Closed-form bounds for a C₂₄H₁₈ hydrocarbon with four hexagons in the Hubbard model

The molecule is C₂₄H₁₈, with the SMILES C=C(C=Cc1ccccc1)c1cccc2ccc3ccccc3c12. Its 24 carbons, numbered in that order, have one π orbital each, and the 27 bonds are 1–2–…–10, 11–12–…–24, 2–11, 5–10, 11–24, 15–24 and 18–23. The Hamiltonian is H = −t Σ hᵢⱼ + U Σ nᵢ↑nᵢ↓, where hᵢⱼ = Σσ (c†ᵢσ cⱼσ + h.c.) hops along a bond. Here t = 1 and U = 12, so energies are in units of t.

We bracket E₀, the lowest energy of this finite lattice model with 24 π electrons, from the bond graph and its spectrum. Working figures are rounded, while bounds come from interval arithmetic.

Bounds are rounded outwards (lower ones down, upper ones up), and working figures to the nearest. Gaps and percentages come from the printed bounds, and a percentage after “at least” is rounded down.

The graph is bipartite, with the 12 atoms 1, 3, 5, 7, 9, 11, 13, 15, 17, 19, 21 and 23 on one sublattice and 12 on the other, so by Lieb's theorem the ground state has spin 0. Its adjacency matrix A has no zero eigenvalues, and the eigenvalues are ±x, where y = x² solves y¹² − 27y¹¹ + 314y¹⁰ − … + 100 = 0. So x = 2.48701, 2.17263, 2.03925, 1.77867, 1.48011, 1.32959, 1.25587, 1.06107, 1, 0.74333, 0.61299 and 0.42701. Dropping the repulsion gives E₀ ≥ −2Σx ≥ −32.776.

Langer and Mattis's bound splits H − 72 by spin, into two copies of Tσ + 3Σsᵢ(nᵢσ − ½), where Tσ is one spin's hopping and sᵢ = 2nᵢ,−σ − 1 = ±1 is conserved. With s the diagonal matrix of those signs, each is at least −½tr√(A² + 9 − 3(As + sA)). Changing sign on one sublattice reverses only the last term, so by concavity it can be dropped:
E₀ ≥ 72 − tr√(A² + 9) ≈ 72 − 2(3.8968 + 3.7041 + 3.6275 + 3.4876 + 3.3453 + 3.2814 + 3.2523 + 3.1821 + 3.1623 + 3.0907 + 3.0620 + 3.0302) = −8.2446, and the certified bound is E₀ ≥ −8.245.

Counting closed walks avoids the eigenvalues. From tr A² = 54, Jensen's inequality gives E₀ ≥ 72 − 24√(9/4 + 9) ≥ −8.499. The graph has 27 bonds, 37 two-bond paths, 51 three-bond paths, seven three-armed stars and four 6-cycles, so tr A⁴ = 2×27 + 4×37 = 202 and tr A⁶ = 2×27 + 12×37 + 6×51 + 12×7 + 12×4 = 936. The Gauss rule with these moments of y = x² has nodes at the roots of 483y² − 2889y + 2435, 1.0151 and 4.9662, with weights 16.4991 and 7.5009. It can only overestimate √(y + 9), whose fourth derivative is negative, so E₀ ≥ −8.247, which recovers 99% of the 0.254 that Jensen lost.

For upper bounds, let the two spins fill the negative levels of −A with opposite staggered potentials ±Δ. At Δ = 5.8, with ω = √(x² + Δ²), each eigenvalue ±x contributes −x²/ω to the hopping energy and Δ/ω to the total staggered moment.

x | eigenvalues | ω | x²/ω | Δ/ω
2.48701 | 2 | 6.31072 | 0.98011 | 0.91907
2.17263 | 2 | 6.19357 | 0.76213 | 0.93646
2.03925 | 2 | 6.14805 | 0.67640 | 0.94339
1.77867 | 2 | 6.06660 | 0.52149 | 0.95605
1.48011 | 2 | 5.98588 | 0.36598 | 0.96895
1.32959 | 2 | 5.95045 | 0.29709 | 0.97472
1.25587 | 2 | 5.93441 | 0.26577 | 0.97735
1.06107 | 2 | 5.89626 | 0.19095 | 0.98367
1.00000 | 2 | 5.88558 | 0.16991 | 0.98546
0.74333 | 2 | 5.84744 | 0.09449 | 0.99189
0.61299 | 2 | 5.83230 | 0.06443 | 0.99446
0.42701 | 2 | 5.81570 | 0.03135 | 0.99730

The hopping energy is −8.84020, and the moment per atom is m = 0.969064. Each atom's double occupancy is (1 − mᵢ²)/4, and uneven moments only lower the total, so this spin-density wave's repulsion is at most 72(1 − m²) ≈ 4.38588, and E₀ ≤ −4.454. A self-consistent unrestricted determinant reaches −4.457, with |n↑ − n↓| = 0.99 (1), 0.97 (3, 4, 6, 7, 8, 9, 10, 12, 13, 14, 16, 17, 19, 20, 21, 22) and 0.96 (2, 5, 11, 15, 18, 23, 24) on the atoms in brackets.

A product of singlets puts the six-electron ground state on the hexagons {5, 6, 7, 8, 9, 10}, {11, 12, 13, 14, 15, 24} and {18, 19, 20, 21, 22, 23} (at most −1.3998 each) and the two-electron one on 1–2, 3–4 and 16–17 (6 − √40 = −0.3246 each). The other six bonds average to zero, so E₀ ≤ −5.173.

With the product of singlets, −8.245 ≤ E₀ ≤ −5.173, a gap of 59% of that state's binding energy from separate atoms. A matrix-product state of bond dimension 200 reaches −5.905, so at least 23% of that gap is on the upper side. Redoing the closed-form constructions at other U, with Δ retuned (to 0, the free determinant, for U ≤ 2), gives:

U | E₀ ≥ | ≤ spin-density wave | ≤ product of singlets | gap to the best of these
0.5 | −29.952 | −29.775 | −27.122 | 0.59%
1 | −27.468 | −26.775 | −24.487 | 2.6%
2 | −23.367 | −20.775 | −19.936 | 12%
4 | −17.636 | −12.430 | −13.491 | 31%
8 | −11.399 | −6.599 | −7.560 | 51%
16 | −6.404 | −3.355 | −3.919 | 63%